Two-photon Rabi model: bounds on ⟨a†a⟩

A doublet (σz = ±1, σ₊ = σ₋† = |↑⟩⟨↓|) couples to an untruncated oscillator a. In units of a's quantum,
H = a†a + 2.5σz + 0.2(a² + a†²)(σ₊ + σ₋).
Enclose ⟨a†a⟩ in the lowest of the states that H connects to |0,↓⟩ (no quanta).

Bounds are rounded outwards (lower ones down, upper ones up), and pivots are rounded down. Widths come from the printed numbers.

a²σ₊ annihilates |0,↓⟩, and a†²σ₊ and a†²σ₋ alternately generate |0,↓⟩, |2,↑⟩, |4,↓⟩, |6,↑⟩, |8,↓⟩, …. In this chain d(n) = ⟨n|H|n⟩ and β(n) = ⟨n−1|H|n⟩², counting sites from 0.
|4j,↓⟩: d(2j) = 4j − 2.5, β(2j) = 0.04(4j)(4j−1).
|4j+2,↑⟩: d(2j+1) = (4j+2) + 2.5 = 4j + 4.5, β(2j+1) = 0.04(4j+2)(4j+1).
Thus d = −2.5, 4.5, 1.5, 8.5, 5.5, 12.5, 9.5, 16.5, … and β = 0, 0.08, 0.48, 1.2, 2.24, 3.6, 5.28, 7.28, ….

The lowest state is a trial state for H + εa†a, whose lowest level therefore obeys E(ε) ≤ E(0) + ε⟨a†a⟩. So E(0) is needed from above, and E(±ε) from below. The state ψ = (100, −4, 1) has Σψ² = 10017 and Σdψ² = −25000 + 72 + 1.5 = −24926.5, and the links subtract 2(400√0.08 + 4√0.48) ≥ 231.8, so ⟨H⟩ ≤ (−24926.5 − 231.8)/10017 ≤ −2.5115. Its own value of a†a, (32 + 4)/10017 ≈ 0.00359, is no bound.

For ε = 0.05, d(2j) = 4.2j − 2.5 and d(2j+1) = 4.2j + 4.6. For any weight q > 0, a link can lower the energy by at most qψ(n)² + (β/q)ψ(n−1)², by a completed square. So H ≥ diag R, with R(n) = d(n) − q(n) − β(n+1)/q(n+1) and q(0) = 0. The weights q(2j) = 0.8(4j) and q(2j+1) = 0.8(4j+2) give
R(2j) = 4.2j − 2.5 − 0.8(4j) − 0.05(4j+1) = 0.8j − 2.55,
R(2j+1) = 4.2j + 4.6 − 0.8(4j+2) − 0.05(4j+3) = 0.8j + 2.85.
Beyond site 3, R(n) ≥ R(4) = −0.95 ≥ x = −2.5116, so there the pivots of H − x, eliminated inwards by p(n) = d(n) − x − β(n+1)/p(n+1), are at least q(n). From q(4) = 6.4, rounding down:
p(3): 11.3116 − 2.24/6.4 → 10.9616
p(2): 4.2116 − 1.2/10.9616 → 4.1021
p(1): 7.1116 − 0.48/4.1021 → 6.9945
p(0): 0.0116 − 0.08/6.9945 → 0.0001
All are positive, so E(0.05) ≥ −2.5116.

For ε = −0.05, d(2j) = 3.8j − 2.5 and d(2j+1) = 3.8j + 4.4. The same q gives R(2j) = 0.4j − 2.55 and R(2j+1) = 0.4j + 2.65. Beyond site 3, R(n) ≥ R(4) = −1.75 ≥ x = −2.5119, and from q(4) = 6.4:
p(3): 10.7119 − 2.24/6.4 → 10.3619
p(2): 3.8119 − 1.2/10.3619 → 3.696
p(1): 6.9119 − 0.48/3.696 → 6.782
p(0): 0.0119 − 0.08/6.782 → 0.0001
So E(−0.05) ≥ −2.5119.

Hence ⟨a†a⟩ ≥ (−2.5116 + 2.5115)/0.05 = −0.002 (which is trivial) and ⟨a†a⟩ ≤ (−2.5115 + 2.5119)/0.05 = 0.008. With more digits in the energies, and ⟨a†a⟩ ≈ 0.00358 as the scale:
last site kept | ε | lower | upper | width/⟨a†a⟩
1 | ±0.1 | 0.0008 | 0.0060 | 1.5
1 | ±0.01 | −0.022 | 0.029 | 14
1 | ±0.001 | −0.25 | 0.26 | 142
3 | ±0.1 | 0.00345 | 0.00373 | 0.078
3 | ±0.01 | 0.003549 | 0.003615 | 0.018
3 | ±0.001 | 0.00339 | 0.00378 | 0.11
5 | ±0.1 | 0.00345 | 0.00373 | 0.078
5 | ±0.01 | 0.003568 | 0.003596 | 0.0078
5 | ±0.001 | 0.0035803 | 0.0035836 | 9.2e-4

The curvature −E″(0) ≈ 0.0027 adds about 0.0027|ε| to the width at small ε, while errors in the energies are divided by |ε|. From the row with last site 5 and ε = ±0.001, 0.0035803 ≤ ⟨a†a⟩ ≤ 0.0035836.